# Onsager's bound, improved by the squares of the random-phase approximation: 6 electrons in 4 orbitals of [HS···H···H]⁻ with H1 1.33 Å from S and 2.07 Å from H4

The reacting complex [HS···H···H]⁻, with H1 1.33 Å from S and 2.07 Å from H4, in a straight line. We keep 6 electrons in 4 localized RHF/cc-pVDZ orbitals, and freeze the other 14. Filled in the mean field: 1 = sp(S), 2 = σ(H1–S), 3 = s(H4). Empty: 4 = σ*(H1–S). The exchange integrals (pq|pq) listed below are rounded up, to keep the repulsion positive.

H = Σ h_pq E_pq + ½ Σ (pq|rs) (E_pq E_rs − δ_qr E_ps), where E_pq = a†_p↑ a_q↑ + a†_p↓ a_q↓. It is defined by these rounded integrals, in units of 5 millihartree, with h_pq = h_qp and (pq|rs) = (qp|rs) = (rs|pq). Any others are zero.
h11 = −414, h22 = −465, h33 = −247, h44 = −300, h12 = −41, h13 = 4, h14 = 23, h24 = 4, h34 = −21
(11|11) = 114, (11|22) = 74, (11|33) = 30, (11|44) = 70, (22|22) = 128, (22|33) = 44, (22|44) = 108, (33|33) = 96, (33|44) = 51, (44|44) = 105
(12|12) = 4, (13|13) = 1, (14|14) = 8, (23|23) = 1, (24|24) = 25, (34|34) = 7
(11|12) = 2, (11|13) = 2, (11|14) = 4, (11|23) = −4, (11|24) = −16, (11|34) = 8, (22|12) = 6, (22|13) = −2, (22|14) = −12, (22|23) = −2, (22|24) = 7, (22|34) = 12, (33|13) = −1, (33|14) = −3, (33|23) = 2, (33|24) = 8, (33|34) = −13, (44|12) = 2, (44|13) = −1, (44|14) = −8, (44|23) = 1, (44|24) = 15, (44|34) = 9
(12|13) = −1, (12|14) = −4, (12|23) = −1, (12|24) = −3, (13|14) = 1, (13|24) = −1, (14|24) = −3, (14|34) = −1, (23|24) = 4, (24|34) = 1

Proved bounds are rounded outwards, the gaps between them come from the printed numbers, and a number after “at most” is rounded up. Means, estimates and other approximate numbers below are rounded one at a time, so a list of them can miss its exact total in the last digit, and one that shows as zero may just be small. The bounds and gains that are used to compare choices come from unrounded coefficients, so a proof with rounded ones can differ from them. Choices that are combined are tuned again together, so their gains do not simply add.

The aim is to bound the lowest energy E of 6 electrons from below, by writing H as nonnegative operators plus a one-electron operator. Write E12 for E_pq with p = 1 and q = 2, n1 = E11, T12 = E12 + E21 and |A|² = A†A.

## The repulsion as a sum of squares

Measure the densities from their mean-field values: δn1 = n1 − 2, δn2 = n2 − 2, δn3 = n3 − 2 and δn4 = n4. Let X_pq be δn_p for p = q and T_pq for p < q, and W = ½ Σ (pq|rs) X_pq X_rs, summed over p ≤ q and r ≤ s. Then H − W = Σ h_pq E_pq + J − S. Here J is the mean field's Hartree potential less its Hartree energy, and S = ½ Σ (pr|rq) E_pq is the self-interaction:
J = −1268 + 436 n1 + 492 n2 + 340 n3 + 458 n4 + 16 T12 − 2 T13 − 22 T14 − 8 T23 − 2 T24 + 14 T34
S = 63.5 n1 + 79 n2 + 52.5 n3 + 72.5 n4 + 2.5 T12 − 0.5 T13 − 3.5 T14 + 9 T24 + 0.5 T34

Completing the square in each X in turn (a Cholesky factorization) writes W as a sum of squares of Hermitian operators, whose weights are all positive: δn1 57, δn2 40, δn3 40, δn4 5.4, T12 1.5, T13 0.31, T14 0.92, T23 0.042, T24 2.7, T34 0.15. Dropping W, as Onsager did, leaves
H ≥ −1268 − 41.5 n1 − 52 n2 + 40.5 n3 + 85.5 n4 − 27.5 T12 + 2.5 T13 + 4.5 T14 − 8 T23 − 7 T24 − 7.5 T34
A one-electron operator is least when the lowest eigenvectors of its matrix are filled with two electrons each. Its eigenvalues, rounded down, are −74.99, −20.3, 40.6 and 87.16, so E ≥ −1268 − 2·74.99 − 2·20.3 + 2·40.6 = −1377.38. Here and below, weights and slacks are shown rounded, but the weights' signs and the bounds on the eigenvalues were checked in exact arithmetic.

## A trial state

H is small enough to diagonalize numerically, so we use the ground state and its energy to choose a short trial state, allowing up to seven configurations and 26 determinants in all. For an upper bound, mix these configurations, where |↑↓22⟩ means a†_1↑ a†_2↓ a†_3↑ a†_3↓ a†_4↑ a†_4↓ acting on the vacuum, and so on:
φ1 = |2220⟩
φ2 = |2022⟩
φ3 = |↑↓22⟩ − |↓↑22⟩
φ4 = |0222⟩
φ5 = |2202⟩
The determinant |2220⟩ has the energy −2·414 − 2·465 − 2·247 + 114 + 128 + 96 + 4·74 + 4·30 + 4·44 − 2·4 − 2·1 − 2·1 = −1334. By the Slater–Condon rules, the lower triangle of ⟨φi|H + 1334|φj⟩ is
φ1: 0
φ2: 25, 299
φ3: 6, −64, 598
φ4: 8, 4, −56, 385
φ5: 7, 1, 0, 1, 257
Take ψ = 50 φ1 − 4 φ2 − φ3 − φ4 − φ5. Then ⟨ψ|H + 1334|ψ⟩ = −6658 and ⟨ψ|ψ⟩ = 2520, so E ≤ −1334 − 6658/2520 ≤ −1336.64.

## Where the slack is

Dropping W treats every X as if it could stay at zero. But in |2220⟩ a transition density T_ia, from an orbital i to an emptier orbital a, has ⟨T_ia²⟩ = n_i − n_a, so the loss should be near ½ Σ (n_i − n_a)(ia|ia) = 8 + 25 + 7 = 40. The bounds are in fact about 40.74 apart, of which ⟨W⟩ in ψ is 35.48, and 5.25 is the one-electron operator's mean in ψ above its minimum. Rounding accounts for the remaining 0.01.

## Squares that nearly vanish on the ground state

The de-excitation E_ia gives zero on the mean-field state, so a square built around it wastes little. With a little T_ia added, w E_ia + c T_ia = (w + c) E_ia + c E_ai has the form of an annihilation operator of the random-phase approximation. For any C = Σ c_pq X_pq and w > 0,
|w E_ia + C|²/w = w E_ai E_ia + ½ (T_ia C + C T_ia) + C²/w + ½ [E_ai − E_ia, C].
The two middle terms come out of W. The commutator is a one-electron operator, by [E_pq, E_rs] = δ_qr E_ps − δ_ps E_rq. The first term has to be paid for by the gap between the two orbitals' levels, which are the coefficients of n_i and n_a in the bound on H above. The operator E_ai E_ia is at most 2, and vanishes if a is empty or i is full, so for any split w = u + v with u, v ≥ 0,
2u (2 − n_i) + 2v n_a − w E_ai E_ia ≥ 0.
Subtracting this from H raises level i by 2u and lowers level a by 2v. For an estimate take C = c T_ia alone. It uses up the term ½ K T_ia² of W, where K = (ia|ia), when c + c²/w = K/2, and its commutator c (n_a − n_i) then gains c for each electron that i has more than a. The levels meet when 2w + 2c reaches their gap Δ, which gives c = KΔ/(2K + 2Δ).

| excitation i → a | K | Δ | c | w | estimated gain |
| --- | --- | --- | --- | --- | --- |
| 1 → 4 | 8 | 127 | 3.76 | 59.7 | 7.5 |
| 2 → 4 | 25 | 137.5 | 10.6 | 58.2 | 21.2 |
| 3 → 4 | 7 | 45 | 3.03 | 19.5 | 6.1 |

Excitations that share an orbital have to share its distance from the Fermi level, so begin with the best set that share none, leaving out any that gains under a tenth as much as the largest. That is 2 → 4 alone, for an estimated gain of 21.2. Once T_ia² is used up, W can stay positive only if its other terms with T_ia go too. So each further X_pq enters C with about (ia|pq)/(1 + 2c/w), less whatever any other squares already take of that coupling. Since all the levels have to fit around one Fermi level, we take w and its split into u and v from a numerical optimization of every coefficient, and then tune them to suit this rule for C.

For 2 → 4 take u = 43 and v = 0:
172 − 86 n2 − 43 E42E24 ≥ 0
|43 E24 + C24|²/43 ≥ 0, with C24 = 10.11 T24 − 10.9 δn1 + 4.8 δn2 + 5.4 δn3 + 10.2 δn4 − 2 T12 − 0.7 T13 − 2 T14 + 2.7 T23 + 0.7 T34
½ [E42 − E24, C24] = −10.11 n2 + 10.11 n4 + T12 − T14 − 0.35 T23 − 2.7 T24 + 1.35 T34

Subtract all these nonnegative operators from H. An exact Cholesky factorization confirms that what remains of W is still a sum of squares. Its terms in the T_ia² are roughly
3.9 T14² + 0.013 T24² + 3.5 T34²
Dropping it leaves
H ≥ −1440 − 41.5 n1 + 44.11 n2 + 40.5 n3 + 75.39 n4 − 28.5 T12 + 2.5 T13 + 5.5 T14 − 7.65 T23 − 4.3 T24 − 8.85 T34
Its eigenvalues, rounded down, are −50.26, 33.88, 56.66 and 78.2, so E ≥ −1440 − 2·50.26 + 2·33.88 + 2·56.66 = −1359.44.

The lower bound is at most 22.80 below the upper bound. Evaluating each nonnegative part in ψ shows where that slack lies.

| part | slack |
| --- | --- |
| the bound on E42E24 | 0.58 |
| the square for 2 → 4 | 1.66 |
| what remains of W | 14.49 |
| the one-electron part | 6.07 |

## What to add next

- A square for another excitation takes its exchange integral out of W, but competes for the same gaps.
- The bound on E_ai E_ia is loose when both electrons have moved from i to a. Squares of pair operators can put that slack to use. A plain square leaves a loss of K − 2c = K²/(K + Δ), which is roughly twice the pair's true correlation energy, so they should win back about half of that.
- Any sum q of the δn is an integer, so q(q + 1) ≥ 0 and q(q − 1) ≥ 0. Subtracting a multiple of the first spends some of W to lower those orbitals' levels, and of the second to raise them, which can leave more room for u and v.
- A leftover term in T_ia lets the one-electron part mix i and a without paying any repulsion. Centring the squares on another density adds that density's potential, which can cancel the term.

With every coefficient optimized numerically, the inequalities used so far would give about −1359.27. The table has a selection of candidates. The last column is how much each candidate would add to that, optimized in the same way (computed, not proved).

| candidate | evidence | gain |
| --- | --- | --- |
| a square for 1 → 4 | what remains of W's T14² term is 7.4 in ψ, and level 4 is now 116.9 above level 1 | 7.78 |
| a square for 3 → 4 | what remains of W's T34² term is 6.6 in ψ, and level 4 is now 34.9 above level 3 | 8.64 |
| pair squares for 2 → 4 | ½ K²/(K + Δ) ≈ 1.92 | 1.75 |
| a downward shift of levels 2 and 4 | now at 44.1 and 75.4 | 0.00 |
| an upward shift of levels 2 and 4 | now at 44.1 and 75.4 | 0.73 |
| new centres | T34 has the coefficient −8.9, and level 4 is now 34.9 above level 3 | 3.68 |

Go through the best candidates in order of gain, keeping each that still adds enough to those already kept, up to three now and two more in a second and last round. What counts as enough is set afresh in each round, from its best gain and the distance to the upper bound. Take a square for 3 → 4 and a square for 1 → 4, for a bound of about −1342.33. We also tried new centres on top of the two taken, but the gain was only 0.97.

After that the others would add: pair squares for 2 → 4, 1.88; a downward shift of levels 2 and 4, 0.00; an upward shift of levels 2 and 4, 0.57; new centres, 0.97.

Take pair squares for 2 → 4 and new centres as well, for a bound of about −1339.56.

## The improved proof

Start again from Onsager's form of H, with new weights and with operators D in place of the C. The weights are found as before, and the D follow the same rule as the C. With that rule and the rounding, the proof can fall short of the optimized bound.

With the pair operator P_p = a_p↓ a_p↑, the bound on E_ai E_ia still holds after subtracting 2u |P_i†|² + 2v |P_a|². Put in their place 2u |P_i† + t P_a†|² + 2v |P_a + t P_i|², which nearly vanish if −t is near the amplitude for moving the pair from i to a. Since 2 (P_a†P_i + P_i†P_a) = T_ia² − 2 E_ai E_ia + n_a − n_i, 2|P_i|² ≤ n_i and 2|P_a†|² ≤ 2 − n_a, that gives
2u (2 − n_i) + 2v n_a + ½ s (T_ia² + n_a − n_i) + u t² (2 − n_a) + v t² n_i − w E_ai E_ia ≥ 0,
where s = 2 (u + v) t and w = u + v + s. We round u t² and v t² up.

For 2 → 4 take u = 40.9, v = 0 and s = 9.5, so that t ≈ 0.12:
164.72 − 86.55 n2 + 4.19 n4 + 4.75 T24² − 50.4 E42E24 ≥ 0
|50.4 E24 + D24|²/50.4 ≥ 0, with D24 = 6.8 T24 − 12.57 δn1 + 4.93 δn2 + 6.36 δn3 + 11.43 δn4 − 2.52 T12 − 0.75 T13 − 1.49 T14 + 3.16 T23 + 0.6 T34
½ [E42 − E24, D24] = −6.8 n2 + 6.8 n4 + 0.745 T12 − 1.26 T14 − 0.3 T23 − 3.25 T24 + 1.58 T34

For 3 → 4 take u = 11.8 and v = 0:
47.2 − 23.6 n3 − 11.8 E43E34 ≥ 0
|11.8 E34 + D34|²/11.8 ≥ 0, with D34 = 2.81 T34 + 5.69 δn1 + 7.83 δn2 − 8.96 δn3 + 5.77 δn4 − 0.04 T12 + 0.03 T13 − 0.21 T14 − 0.05 T23 + 0.14 T24
½ [E43 − E34, D34] = −2.81 n3 + 2.81 n4 + 0.105 T13 + 0.015 T14 − 0.07 T23 − 0.025 T24 − 7.365 T34

For 1 → 4 take u = 30.4 and v = 0:
121.6 − 60.8 n1 − 30.4 E41E14 ≥ 0
|30.4 E14 + D14|²/30.4 ≥ 0, with D14 = 3.53 T14 + 2.8 δn1 − 9.27 δn2 − 2.38 δn3 − 5.78 δn4 − 3.37 T12 + 0.78 T13 + 0.15 T23 − 0.9 T24 − 0.53 T34
½ [E41 − E14, D14] = −3.53 n1 + 3.53 n4 + 0.45 T12 + 0.265 T13 + 4.29 T14 − 1.685 T24 + 0.39 T34

To recentre, replace each X by X − x in the D and in what remains of W, and each E_ia in its square by E_ia − x_ia/2. These squares stay nonnegative, and the commutators don't change. The x are tuned numerically along with the weights, and x_ia tends to have the opposite sign to the leftover coefficient of T_ia:
−0.02 for δn1, −0.02 for δn2, −0.06 for δn3, 0.08 for δn4, 0.04 for T12, −0.04 for T13, −0.02 for T14, 0.08 for T23, 0.02 for T24, 0.06 for T34
The old squares minus the new ones is linear in the X, and joins the one-electron part. It is Σ (pq|rs) x_pq (X_rs − ½ x_rs) + ½ Σ (w − 2s) x_ia (T_ia − ½ x_ia). That comes to
0.7028 − 0.2 n1 + 3.22 n2 − 3.52 n3 + 2.98 n4 + 0.14 T12 − 0.14 T13 − 1.084 T14 + 0.2 T23 + 2.074 T24 + 1.914 T34

Subtract all these nonnegative operators from H. An exact Cholesky factorization confirms that what remains of W is still a sum of squares. Its terms in the T_ia² are roughly
0.012 T14² + 0.0042 T24² + 0.0045 T34²
Dropping it leaves
H ≥ −1600.8172 + 22.63 n1 + 44.57 n2 + 63.39 n3 + 71.15 n4 − 28.555 T12 + 1.99 T13 + 0.371 T14 − 7.43 T23 + 0.034 T24 − 0.191 T34
Its eigenvalues, rounded down, are 2.89, 56.58, 71.09 and 71.15, so E ≥ −1600.8172 + 2·2.89 + 2·56.58 + 2·71.09 = −1339.6972.

The lower bound is at most 3.06 below the upper bound. Evaluating each nonnegative part in ψ shows where that slack lies.

| part | slack |
| --- | --- |
| the bound on E42E24 | 0.16 |
| the square for 2 → 4 | 0.29 |
| the bound on E43E34 | 0.01 |
| the square for 3 → 4 | 1.25 |
| the bound on E41E14 | 0.05 |
| the square for 1 → 4 | 0.59 |
| what remains of W | 0.44 |
| the one-electron part | 0.28 |
| rounding of the total and of the rows above | −0.01 |

## Result

So, rounding outwards, −1339.70 ≤ E ≤ −1336.64 is proved for this Hamiltonian. The window is 3.06 wide (about 15 millihartree), against the 2.64 by which the upper bound lies below the mean-field determinant. Diagonalizing in floating point gives E ≈ −1336.74, which isn't part of the proof.

# The same method for 6 electrons in 4 orbitals of [HS···H···H]⁻ with H1 1.44 Å from S and 1.17 Å from H4

The reacting complex [HS···H···H]⁻, with H1 1.44 Å from S and 1.17 Å from H4, in a straight line. We keep 6 electrons in 4 localized RHF/cc-pVDZ orbitals, and freeze the other 14. Filled in the mean field: 1 = sp(S), 2 = σ(H1–S), 3 = σ(H1–H4). Empty: 4 = σ*(S–H1–H4).

H = Σ h_pq E_pq + ½ Σ (pq|rs) (E_pq E_rs − δ_qr E_ps), where E_pq = a†_p↑ a_q↑ + a†_p↓ a_q↓. It is defined by these rounded integrals, in millihartree, with h_pq = h_qp and (pq|rs) = (qp|rs) = (rs|pq). Any others are zero.
h11 = −2089, h22 = −2314, h33 = −1609, h44 = −1482, h12 = −223, h13 = 41, h14 = −107, h23 = −166, h24 = 11, h34 = 184
(11|11) = 567, (11|22) = 379, (11|33) = 189, (11|44) = 307, (22|22) = 595, (22|33) = 303, (22|44) = 487, (33|33) = 518, (33|44) = 426, (44|44) = 549
(12|12) = 25, (13|13) = 4, (14|14) = 24, (23|23) = 17, (24|24) = 100, (34|34) = 91
(11|12) = 4, (11|13) = 13, (11|14) = −18, (11|23) = −15, (11|24) = 77, (11|34) = −54, (22|12) = 38, (22|13) = −15, (22|14) = 45, (22|23) = 26, (22|24) = −3, (22|34) = −91, (33|12) = 5, (33|13) = −17, (33|14) = 24, (33|23) = 24, (33|24) = −82, (33|34) = 62, (44|12) = 13, (44|13) = −19, (44|14) = 39, (44|23) = 47, (44|24) = −91, (44|34) = −58
(12|13) = −7, (12|14) = 21, (12|23) = −2, (12|24) = 12, (12|34) = −2, (13|14) = −9, (13|23) = −4, (13|24) = 8, (13|34) = 2, (14|23) = 7, (14|24) = −10, (14|34) = −8, (23|24) = −35, (23|34) = −22, (24|34) = 14

The aim is to bound the lowest energy E of 6 electrons from below, by writing H as nonnegative operators plus a one-electron operator.

## The repulsion as a sum of squares

Measure the densities from their mean-field values: δn1 = n1 − 2, δn2 = n2 − 2, δn3 = n3 − 2 and δn4 = n4. Then H − W = Σ h_pq E_pq + J − S.
J = −6844 + 2270 n1 + 2554 n2 + 2020 n3 + 2440 n4 + 94 T12 − 38 T13 + 102 T14 + 70 T23 − 16 T24 − 166 T34
S = 310 n1 + 368.5 n2 + 315 n3 + 382 n4 + 14 T12 − 7 T13 + 17.5 T14 + 28.5 T23 − 47.5 T24 − 20 T34

Completing the square in each X in turn (a Cholesky factorization) writes W as a sum of squares of Hermitian operators, whose weights are all positive: δn1 284, δn2 171, δn3 182, δn4 32, T12 9.4, T13 0.11, T14 0.49, T23 1.4, T24 3.8, T34 3.1. Dropping W, as Onsager did, leaves
H ≥ −6844 − 129 n1 − 128.5 n2 + 96 n3 + 576 n4 − 143 T12 + 10 T13 − 22.5 T14 − 124.5 T23 + 42.5 T24 + 38 T34
Its eigenvalues, rounded down, are −290.9, −45.6, 169.1 and 581.7, so E ≥ −6844 − 2·290.9 − 2·45.6 + 2·169.1 = −7178.8.

## A trial state

H is small enough to diagonalize numerically, so we use the ground state and its energy to choose a short trial state, allowing up to seven configurations and 26 determinants in all. For an upper bound, mix these configurations, where |↑↓22⟩ means a†_1↑ a†_2↓ a†_3↑ a†_3↓ a†_4↑ a†_4↓ acting on the vacuum, and so on:
φ1 = |2220⟩
φ2 = |2202⟩
φ3 = |2022⟩
φ4 = |↑↓22⟩ − |↓↑22⟩
The determinant |2220⟩ has the energy −2·2089 − 2·2314 − 2·1609 + 567 + 595 + 518 + 4·379 + 4·189 + 4·303 − 2·25 − 2·4 − 2·17 = −6952. By the Slater–Condon rules, the lower triangle of ⟨φi|H + 6952|φj⟩ is
φ1: 0
φ2: 91, 1287
φ3: 100, 17, 1676
φ4: 20, 8, −338, 3574
Take ψ = 100 φ1 − 7 φ2 − 6 φ3 − φ4. Then ⟨ψ|H + 6952|ψ⟩ = −126943 and ⟨ψ|ψ⟩ = 10087, so E ≤ −6952 − 126943/10087 ≤ −6964.5.

## Where the slack is

Dropping W treats every X as if it could stay at zero. But in |2220⟩ a transition density T_ia, from an orbital i to an emptier orbital a, has ⟨T_ia²⟩ = n_i − n_a, so the loss should be near ½ Σ (n_i − n_a)(ia|ia) = 24 + 100 + 91 = 215. The bounds are in fact about 214.3 apart, of which ⟨W⟩ in ψ is 192.8, and 21.4 is the one-electron operator's mean in ψ above its minimum. Rounding accounts for the remaining 0.1.

## Squares that nearly vanish on the ground state

| excitation i → a | K | Δ | c | w | estimated gain |
| --- | --- | --- | --- | --- | --- |
| 1 → 4 | 24 | 705 | 11.6 | 341 | 23 |
| 2 → 4 | 100 | 704.5 | 44 | 308 | 88 |
| 3 → 4 | 91 | 480 | 38 | 202 | 76 |

Excitations that share an orbital have to share its distance from the Fermi level, so begin with the best set that share none, leaving out any that gains under a tenth as much as the largest. That is 2 → 4 alone, for an estimated gain of 88. Once T_ia² is used up, W can stay positive only if its other terms with T_ia go too. So each further X_pq enters C with about (ia|pq)/(1 + 2c/w), less whatever any other squares already take of that coupling.

For 2 → 4 take u = 270 and v = 0:
1080 − 540 n2 − 270 E42E24 ≥ 0
|270 E24 + C24|²/270 ≥ 0, with C24 = 42.9 T24 + 58 δn1 − 2 δn2 − 62 δn3 − 69 δn4 + 9 T12 + 6 T13 − 8 T14 − 27 T23 + 11 T34
½ [E42 − E24, C24] = −42.9 n2 + 42.9 n4 + 4 T12 + 4.5 T14 − 5.5 T23 + 33.5 T24 − 13.5 T34

Subtract all these nonnegative operators from H. An exact Cholesky factorization confirms that what remains of W is still a sum of squares. Its terms in the T_ia² are roughly
12 T14² + 0.28 T24² + 45 T34²
Dropping it leaves
H ≥ −7924 − 129 n1 + 454.4 n2 + 96 n3 + 533.1 n4 − 147 T12 + 10 T13 − 27 T14 − 119 T23 + 9 T24 + 51.5 T34
Its eigenvalues, rounded down, are −165.9, 58.1, 522 and 540.1, so E ≥ −7924 − 2·165.9 + 2·58.1 + 2·522 = −7095.6.

The lower bound is at most 131.1 below the upper bound.

| part | slack |
| --- | --- |
| the bound on E42E24 | 2.0 |
| the square for 2 → 4 | 5.5 |
| what remains of W | 104.5 |
| the one-electron part | 19.0 |
| rounding of the total and of the rows above | 0.1 |

## What to add next

With every coefficient optimized numerically, the inequalities used so far would give about −7094.3. The table has a selection of candidates. The last column is how much each candidate would add to that, optimized in the same way (computed, not proved).

| candidate | evidence | gain |
| --- | --- | --- |
| a square for 1 → 4 | what remains of W's T14² term is 23 in ψ, and level 4 is now 662 above level 1 | 18.5 |
| a square for 3 → 4 | what remains of W's T34² term is 77 in ψ, and level 4 is now 437 above level 3 | 73.6 |
| pair squares for 2 → 4 | ½ K²/(K + Δ) ≈ 6.2 | 4.8 |
| a downward shift of levels 2 and 4 | now at 454 and 533 | 0.0 |
| an upward shift of levels 2 and 4 | now at 454 and 533 | 0.4 |
| new centres | T34 has the coefficient 52, and level 4 is now 437 above level 3 | 6.0 |

Take a square for 3 → 4 and a square for 1 → 4, for a bound of about −6995.9.

After that the others would add: pair squares for 2 → 4, 5.5; a downward shift of levels 2 and 4, 0.0; an upward shift of levels 2 and 4, 1.2; new centres, 3.4.

Take pair squares for 2 → 4 and new centres as well, for a bound of about −6985.6.

## The improved proof

Start again from Onsager's form of H, with new weights and with operators D in place of the C.

For 2 → 4 take u = 175, v = 0 and s = 39, so that t ≈ 0.11:
704.4 − 369.5 n2 + 17.3 n4 + 19.5 T24² − 214 E42E24 ≥ 0
|214 E24 + D24|²/214 ≥ 0, with D24 = 26.9 T24 + 62.8 δn1 + 1.7 δn2 − 66.8 δn3 − 70 δn4 + 10.3 T12 + 6.1 T13 − 4.9 T14 − 27.2 T23 + 6.2 T34
½ [E42 − E24, D24] = −26.9 n2 + 26.9 n4 + 2.45 T12 + 5.15 T14 − 3.1 T23 + 35.85 T24 − 13.6 T34

For 3 → 4 take u = 140 and v = 0:
560 − 280 n3 − 140 E43E34 ≥ 0
|140 E34 + D34|²/140 ≥ 0, with D34 = 35.9 T34 − 38.4 δn1 − 59.2 δn2 + 44 δn3 − 34.8 δn4 − 1.2 T12 + 0.9 T13 − 2.9 T14 − 13.4 T23 + 4 T24
½ [E43 − E34, D34] = −35.9 n3 + 35.9 n4 + 1.45 T13 + 0.45 T14 − 2 T23 − 6.7 T24 + 39.4 T34

For 1 → 4 take u = 143 and v = 0:
572 − 286 n1 − 143 E41E14 ≥ 0
|143 E14 + D14|²/143 ≥ 0, with D14 = 10.9 T14 − 14.5 δn1 + 37 δn2 + 19.7 δn3 + 29.8 δn4 + 18.6 T12 − 7.5 T13 + 4.5 T23 − 3.2 T24 − 2.9 T34
½ [E41 − E14, D14] = −10.9 n1 + 10.9 n4 + 1.6 T12 + 1.45 T13 − 22.15 T14 + 9.3 T24 − 3.75 T34

To recentre, replace each X by X − x in the D and in what remains of W, and each E_ia in its square by E_ia − x_ia/2. The x are tuned numerically along with the weights, and x_ia tends to have the opposite sign to the leftover coefficient of T_ia:
−0.02 for δn2, −0.04 for δn3, 0.08 for δn4, −0.04 for T12, −0.06 for T13, 0.04 for T14, 0.06 for T23, 0.02 for T24, −0.06 for T34
The old squares minus the new ones is linear in the X, and joins the one-electron part. It is Σ (pq|rs) x_pq (X_rs − ½ x_rs) + ½ Σ (w − 2s) x_ia (T_ia − ½ x_ia). That comes to
−81.0854 + 11.64 n1 + 23.08 n2 + 5.16 n3 + 23.8 n4 + 0.58 T12 − 1.06 T13 + 5.48 T14 + 4.52 T23 − 4.88 T24 − 16.36 T34

Subtract all these nonnegative operators from H. An exact Cholesky factorization confirms that what remains of W is still a sum of squares. Its terms in the T_ia² are roughly
0.097 T14² + 0.033 T24² + 0.16 T34²
Dropping it leaves
H ≥ −8761.4854 + 179.54 n1 + 290.98 n2 + 417.06 n3 + 508.8 n4 − 146.47 T12 + 6.04 T13 − 0.47 T14 − 114.88 T23 − 0.83 T24 − 0.41 T34
Its eigenvalues, rounded down, are 67.2, 312.1, 508.1 and 508.8, so E ≥ −8761.4854 + 2·67.2 + 2·312.1 + 2·508.1 = −6986.6854.

The lower bound is at most 22.2 below the upper bound.

| part | slack |
| --- | --- |
| the bound on E42E24 | 1.0 |
| the square for 2 → 4 | 2.3 |
| the bound on E43E34 | 1.4 |
| the square for 3 → 4 | 9.9 |
| the bound on E41E14 | 0.0 |
| the square for 1 → 4 | 1.9 |
| what remains of W | 3.0 |
| the one-electron part | 2.6 |
| rounding of the total and of the rows above | 0.1 |

## Result

So, rounding outwards, −6986.7 ≤ E ≤ −6964.5 is proved for this Hamiltonian. The window is 22.2 millihartree wide, against the 12.5 by which the upper bound lies below the mean-field determinant. Diagonalizing in floating point gives E ≈ −6965.1, which isn't part of the proof.

# The same method for one H–H σ bond and two lone pairs of [HS···H···H]⁻ with H1 2.62 Å from S and 0.78 Å from H4

The reacting complex [HS···H···H]⁻, with H1 2.62 Å from S and 0.78 Å from H4, in a straight line. We keep 6 electrons in 4 localized RHF/cc-pVDZ orbitals, and freeze the other 14. Filled in the mean field: 1 = s(S), 2 = p(S), 3 = σ(H1–H4). Empty: 4 = σ*(H1–H4). The exchange integrals (pq|pq) listed below are rounded up, to keep the repulsion positive.

H = Σ h_pq E_pq + ½ Σ (pq|rs) (E_pq E_rs − δ_qr E_ps), where E_pq = a†_p↑ a_q↑ + a†_p↓ a_q↓. It is defined by these rounded integrals, in millihartree, with h_pq = h_qp and (pq|rs) = (qp|rs) = (rs|pq). Any others are zero.
h11 = −2128, h22 = −1680, h33 = −1760, h44 = −1131, h12 = −60, h13 = −15, h14 = 35, h23 = −36, h24 = 26, h34 = −120
(11|11) = 538, (11|22) = 440, (11|33) = 174, (11|44) = 195, (22|22) = 438, (22|33) = 190, (22|44) = 212, (33|33) = 643, (33|44) = 607, (44|44) = 624
(12|12) = 86, (13|13) = 1, (14|14) = 5, (23|23) = 3, (24|24) = 14, (34|34) = 155
(11|12) = −2, (11|13) = 4, (11|14) = −20, (11|23) = 3, (11|24) = −42, (11|34) = 29, (22|13) = 5, (22|14) = −11, (22|23) = 4, (22|24) = −36, (22|34) = 34, (33|12) = 32, (33|13) = −9, (33|14) = 9, (33|23) = −5, (33|24) = 49, (33|34) = −4, (44|12) = 36, (44|13) = −7, (44|14) = 8, (44|24) = 49, (44|34) = 23
(12|13) = −1, (12|14) = −13, (12|23) = 5, (12|24) = 6, (12|34) = 9, (13|23) = 1, (13|24) = −1, (13|34) = 5, (14|23) = −1, (14|24) = 3, (14|34) = −3, (23|24) = 1, (23|34) = 17

The aim is to bound the lowest energy E of 6 electrons from below, by writing H as nonnegative operators plus a one-electron operator.

## The repulsion as a sum of squares

Measure the densities from their mean-field values: δn1 = n1 − 2, δn2 = n2 − 2, δn3 = n3 − 2 and δn4 = n4. Then H − W = Σ h_pq E_pq + J − S.
J = −6454 + 2304 n1 + 2136 n2 + 2014 n3 + 2028 n4 + 60 T12 − 44 T14 + 4 T23 − 58 T24 + 118 T34
S = 315 n1 + 270.5 n2 + 401 n3 + 399 n4 + T12 − 1.5 T13 − 0.5 T14 − T23 + 8.5 T24 + 10 T34

Completing the square in each X in turn (a Cholesky factorization) writes W as a sum of squares of Hermitian operators, whose weights are all positive: δn1 269, δn2 39, δn3 279, δn4 24, T12 42, T13 0.34, T14 0.62, T23 0.65, T24 0.73, T34 7.2. Dropping W, as Onsager did, leaves
H ≥ −6454 − 139 n1 + 185.5 n2 − 147 n3 + 498 n4 − T12 − 13.5 T13 − 8.5 T14 − 31 T23 − 40.5 T24 − 12 T34
Its eigenvalues, rounded down, are −159.5, −129.9, 183.4 and 503.3, so E ≥ −6454 − 2·159.5 − 2·129.9 + 2·183.4 = −6666.

## A trial state

H is small enough to diagonalize numerically, so we use the ground state and its energy to choose a short trial state, allowing up to seven configurations and 26 determinants in all. For an upper bound, mix these configurations, where |2220⟩ means a†_1↑ a†_1↓ a†_2↑ a†_2↓ a†_3↑ a†_3↓ acting on the vacuum, and so on:
φ1 = |2220⟩
φ2 = |2202⟩
The determinant |2220⟩ has the energy −2·2128 − 2·1680 − 2·1760 + 538 + 438 + 643 + 4·440 + 4·174 + 4·190 − 2·86 − 2·1 − 2·3 = −6481. By the Slater–Condon rules, the lower triangle of ⟨φi|H + 6481|φj⟩ is
φ1: 0
φ2: 155, 1381
Take ψ = 10 φ1 − φ2. Then ⟨ψ|H + 6481|ψ⟩ = −1719 and ⟨ψ|ψ⟩ = 101, so E ≤ −6481 − 1719/101 ≤ −6498.0.

## Where the slack is

Dropping W treats every X as if it could stay at zero. But in |2220⟩ a transition density T_ia, from an orbital i to an emptier orbital a, has ⟨T_ia²⟩ = n_i − n_a, so the loss should be near ½ Σ (n_i − n_a)(ia|ia) = 5 + 14 + 155 = 174. The bounds are in fact about 168.0 apart, of which ⟨W⟩ in ψ is 144.2, and 23.8 is the one-electron operator's mean in ψ above its minimum.

## Squares that nearly vanish on the ground state

| excitation i → a | K | Δ | c | w | estimated gain |
| --- | --- | --- | --- | --- | --- |
| 1 → 4 | 5 | 637 | 2.5 | 316 | 5 |
| 2 → 4 | 14 | 312.5 | 6.7 | 150 | 13 |
| 3 → 4 | 155 | 645 | 62.5 | 260 | 125 |

Excitations that share an orbital have to share its distance from the Fermi level, so begin with the best set that share none, leaving out any that gains under a tenth as much as the largest. That is 3 → 4 alone, for an estimated gain of 125. Once T_ia² is used up, W can stay positive only if its other terms with T_ia go too. So each further X_pq enters C with about (ia|pq)/(1 + 2c/w), less whatever any other squares already take of that coupling.

For 3 → 4 take u = 250 and v = 0:
1000 − 500 n3 − 250 E43E34 ≥ 0
|250 E34 + C34|²/250 ≥ 0, with C34 = 61.8 T34 + 19 δn1 + 23 δn2 − 3 δn3 + 15 δn4 + 6 T12 + 3 T13 − 2 T14 + 11 T23
½ [E43 − E34, C34] = −61.8 n3 + 61.8 n4 + T13 + 1.5 T14 + 5.5 T24 − 9 T34

Subtract all these nonnegative operators from H. An exact Cholesky factorization confirms that what remains of W is still a sum of squares. Its terms in the T_ia² are roughly
2.5 T14² + 7.0 T24² + 0.42 T34²
Dropping it leaves
H ≥ −7454 − 139 n1 + 185.5 n2 + 414.8 n3 + 436.2 n4 − T12 − 14.5 T13 − 10 T14 − 31 T23 − 46 T24 − 3 T34
Its eigenvalues, rounded down, are −139.6, 173.3, 418.8 and 444.8, so E ≥ −7454 − 2·139.6 + 2·173.3 + 2·418.8 = −6549.

The lower bound is at most 51.0 below the upper bound.

| part | slack |
| --- | --- |
| the bound on E43E34 | 5.0 |
| the square for 3 → 4 | 7.5 |
| what remains of W | 20.5 |
| the one-electron part | 18.0 |

## What to add next

With every coefficient optimized numerically, the inequalities used so far would give about −6547.5. The table has a selection of candidates. The last column is how much each candidate would add to that, optimized in the same way (computed, not proved).

| candidate | evidence | gain |
| --- | --- | --- |
| a square for 1 → 4 | what remains of W's T14² term is 5 in ψ, and level 4 is now 575 above level 1 | 11.4 |
| a square for 2 → 4 | what remains of W's T24² term is 14 in ψ, and level 4 is now 251 above level 2 | 28.2 |
| pair squares for 3 → 4 | ½ K²/(K + Δ) ≈ 15.0 | 10.0 |
| a downward shift of levels 3 and 4 | now at 415 and 436 | 0.0 |
| an upward shift of levels 3 and 4 | now at 415 and 436 | 1.9 |
| new centres | T24 has the coefficient −46, and level 4 is now 251 above level 2 | 5.5 |

Take a square for 2 → 4, a square for 1 → 4 and pair squares for 3 → 4, for a bound of about −6501.5.

After that the others would add: a downward shift of levels 3 and 4, 0.0; an upward shift of levels 3 and 4, 0.6; new centres, 0.2.

Take an upward shift of levels 3 and 4 as well, for a bound of about −6500.9.

## The improved proof

Start again from Onsager's form of H, with new weights and with operators D in place of the C.

For 3 → 4 take u = 240, v = 0 and s = 60, so that t ≈ 0.13:
967.6 − 510 n3 + 26.2 n4 + 30 T34² − 300 E43E34 ≥ 0
|300 E34 + D34|²/300 ≥ 0, with D34 = 41.5 T34 + 23 δn1 + 27 δn2 − 3 δn3 + 18 δn4 + 7 T12 + 4 T13 − 1.4 T14 + 13 T23
½ [E43 − E34, D34] = −41.5 n3 + 41.5 n4 + 0.7 T13 + 2 T14 + 6.5 T24 − 10.5 T34

For 2 → 4 take u = 140 and v = 0:
560 − 280 n2 − 140 E42E24 ≥ 0
|140 E24 + D24|²/140 ≥ 0, with D24 = 6.6 T24 − 38 δn1 − 33 δn2 + 45 δn3 + 45 δn4 + 6 T12 − T13 + T14 + T23
½ [E42 − E24, D24] = −6.6 n2 + 6.6 n4 − 0.5 T12 + 3 T14 − 39 T24 + 0.5 T34

For 1 → 4 take u = 260 and v = 0:
1040 − 520 n1 − 260 E41E14 ≥ 0
|260 E14 + D14|²/260 ≥ 0, with D14 = 2.4 T14 − 19 δn1 − 10 δn2 + 8 δn3 + 7 δn4 − 13 T12 − T23 + 1.9 T24 − 1.2 T34
½ [E41 − E14, D14] = −2.4 n1 + 2.4 n4 − 0.95 T12 + 0.6 T13 − 13 T14 − 6.5 T24

To shift the levels take
140(δn3 + δn4)(δn3 + δn4 − 1) ≥ 0

Subtract all these nonnegative operators from H. An exact Cholesky factorization confirms that what remains of W is still a sum of squares. Its terms in the T_ia² are roughly
0.064 T14² + 0.075 T24² + 0.25 T34²
Dropping it leaves
H ≥ −9301.6 + 383.4 n1 + 472.1 n2 + 544.5 n3 + 561.3 n4 + 0.45 T12 − 14.8 T13 − 0.5 T14 − 31 T23 − 1.5 T24 − 2 T34
Its eigenvalues, rounded down, are 381.9, 460.8, 556.7 and 561.7, so E ≥ −9301.6 + 2·381.9 + 2·460.8 + 2·556.7 = −6502.8.

The lower bound is at most 4.8 below the upper bound.

| part | slack |
| --- | --- |
| the bound on E43E34 | 0.4 |
| the square for 3 → 4 | 0.4 |
| the bound on E42E24 | 0.0 |
| the square for 2 → 4 | 0.6 |
| the bound on E41E14 | 0.0 |
| the square for 1 → 4 | 0.1 |
| 140(δn3 + δn4)(δn3 + δn4 − 1) | 0.0 |
| what remains of W | 1.7 |
| the one-electron part | 1.5 |
| rounding of the total and of the rows above | 0.1 |

## Result

So −6502.8 ≤ E ≤ −6498.0 is proved for this Hamiltonian. The window is 4.8 millihartree wide, against the 17 by which the upper bound lies below the mean-field determinant. Diagonalizing in floating point gives E ≈ −6498.4, which isn't part of the proof.